Certified bond orders and spin densities of the anion of cyclobutenedione in the Pariser–Parr–Pople model

The neutral parent is C₄H₂O₂, with the SMILES O=C1C=CC1=O. Its six heavy atoms, numbered in that order, have one π orbital each, and the six bonds are 1–2–3–4–5–6 and 2–5. The Hamiltonian is H = −t Σ hᵢⱼ + Σ εᵢnᵢ + U Σ nᵢ↑nᵢ↓ + Σ Vᵢⱼ(nᵢ − 1)(nⱼ − 1), where hᵢⱼ = Σσ (c†ᵢσ cⱼσ + h.c.) hops along a bond. Here t = 2.4 eV and U = 11.26 eV. The site energy εᵢ is −4 eV on oxygens 1 and 6, and 0 elsewhere. The geometry is idealized as flat, with bonds of 1.4 Å, regular rings and radial bonds from the rings. The last sum has each pair of atoms once. At r Å apart, Vᵢⱼ is Ohno's form U/√(1 + (Ur/14.4)²) rounded to 0.01 eV, which at the shortest distances gives 7.59 eV at 1.40 Å, 6.11 eV at 1.98 Å and 4.99 eV at 2.59 Å.

Consider the lowest state of this finite lattice model with seven π electrons and total spin S = Sᶻ = 1/2, or the equal mixture if there are several. We bound its expectation values of 12 local operators X, such as h₁₂, Sᶻ₃, n₂↑n₂↓ and S₁·S₂. A bond's order is ⟨hᵢⱼ⟩/2.

Bounds are rounded outwards (lower ones down, upper ones up). Ratios and percentages come from the printed numbers.

The Hückel levels are −6.333, −4.887, −3.158, 0.551, 0.691 and 5.136 eV, so seven free electrons leave an open shell, with one in the orbital at 0.551 eV. Atom by atom, the frontier orbital is (0.22, −0.41, −0.53, 0.53, 0.41, −0.22) at 0.551 eV. A Lanczos vector of spin 1/2 over 300 determinants shows that the lowest doublet has ⟨H⟩ ≤ −13.6866 eV, against −13.3388 eV for the best determinant found, a correlation energy of 0.3478 eV. So that doublet's ⟨X⟩ lies between the least and greatest values over all moments that obey its ceiling on ⟨H⟩, make ⟨A†B⟩ a positive semidefinite matrix, and have ⟨A†Z⟩ = 0 for Z = Σnᵢ − 7 and the total Sᶻ − 1/2 and S⁺. They are also invariant under the symmetry (1↔6, 2↔5, 3↔4). A and B run over 1, cᵢσ, nᵢ, nᵢ↑nᵢ↓, cᵢ↑cᵢ↓ and the spins Sᵢ and the families below, together with adjoints, spin-rotated images and i ↔ j.

level | added | moments | ⟨H⟩ ≥ | room under the ceiling | room/correlation energy | seconds for all X
1 | nᵢ↓cᵢ↑ on the 6 atoms | 165 | −15.7574 | 2.0708 | 595% | 1.7
2 | c†c and cc on all 15 pairs (the D, Q and G conditions); Sᶻᵢcⱼ↑ + S⁻ᵢcⱼ↓ on the 6 bonds | 719 | −13.7494 | 0.0628 | 18% | 28
3 | nᵢcⱼ↑ on the 6 bonds; c†ⱼ↓cᵢ↑cᵢ↓ on the 6 bonds; Sᶻᵢcₖ↑ + S⁻ᵢcₖ↓ on the 6 pairs i, k two bonds apart | 1427 | −13.7182 | 0.0316 | 9.1% | 99
4 | stationarity conditions, ⟨[H, A†B]⟩ = 0, true of any eigenstate, for A and B of the form cᵢ↑ or nᵢ↓cᵢ↑ | 1463 | −13.7177 | 0.0311 | 8.9% | 78

Each end of each interval on ⟨X⟩ has its own verified certificate.

X | free electrons | level 1 | level 2 | level 3 | level 4 | symmetry-averaged trial state
h₁₂ | 1.013 | [0.53, 1.74] | [1.16, 1.38] | [1.204, 1.353] | [1.259, 1.296] | 1.285
h₂₃ | 1.349 | [−0.03, 1.75] | [0.96, 1.23] | [1.032, 1.198] | [1.051, 1.150] | 1.131
h₂₅ | 0.353 | [−0.65, 1.69] | [0.18, 0.57] | [0.233, 0.498] | [0.320, 0.438] | 0.355
h₃₄ | 0.759 | [−0.30, 2.00] | [0.66, 1.05] | [0.711, 0.970] | [0.789, 0.921] | 0.832
h₁₂ − h₂₅ | 0.660 | [−0.92, 1.99] | [0.66, 1.14] | [0.750, 1.073] | [0.829, 0.968] | 0.930
Sᶻ₁ | 0.023 | [−0.19, 0.30] | [−0.005, 0.070] | [0.0036, 0.0530] | [0.0189, 0.0363] | 0.0252
Sᶻ₂ | 0.084 | [−0.20, 0.31] | [0.004, 0.083] | [0.0171, 0.0685] | [0.0347, 0.0527] | 0.0403
Sᶻ₃ | 0.142 | [−0.13, 0.35] | [0.135, 0.216] | [0.1531, 0.2069] | [0.1647, 0.1912] | 0.1844
n₁↑n₁↓ | 0.787 | [0.21, 0.94] | [0.575, 0.707] | [0.599, 0.693] | [0.624, 0.670] | 0.652
n₂↑n₂↓ | 0.134 | [0.00, 0.44] | [0.069, 0.137] | [0.080, 0.129] | [0.088, 0.119] | 0.102
S₁·S₂ | −0.093 | [−0.51, 0.51] | [−0.220, −0.139] | [−0.206, −0.149] | [−0.196, −0.158] | −0.177
S₂·S₅ | −0.001 | [−0.62, 0.62] | [−0.068, 0.027] | [−0.046, 0.013] | [−0.042, 0.010] | −0.013

Level 2 proves that bond 1–2 has a higher order than 2–5 and that the interaction lowers ⟨S₁·S₂⟩. Level 3 proves that the interaction lowers ⟨n₂↑n₂↓⟩. Subtracting level 4's intervals of h₁₂ and h₂₅ would give [0.821, 0.976], 1.12 times as wide as bounding the difference itself. Stationarity narrows the intervals by 12% for S₂·S₅ up to 75% for h₁₂.

A worse trial state raises the ceiling. At level 3 the interval for h₂₅ then grows like this:

ceiling raised by | room | interval | width/√room
0 | 0.0316 | [0.233, 0.498] | 1.5
0.03 | 0.0616 | [0.181, 0.553] | 1.5
0.09 | 0.1216 | [0.107, 0.639] | 1.5
0.5 | 0.5316 | [−0.176, 1.068] | 1.7

From the first row to the third, the width goes as the room to the power 0.52, near the ½ expected if the least energy at fixed ⟨X⟩ is quadratic in ⟨X⟩.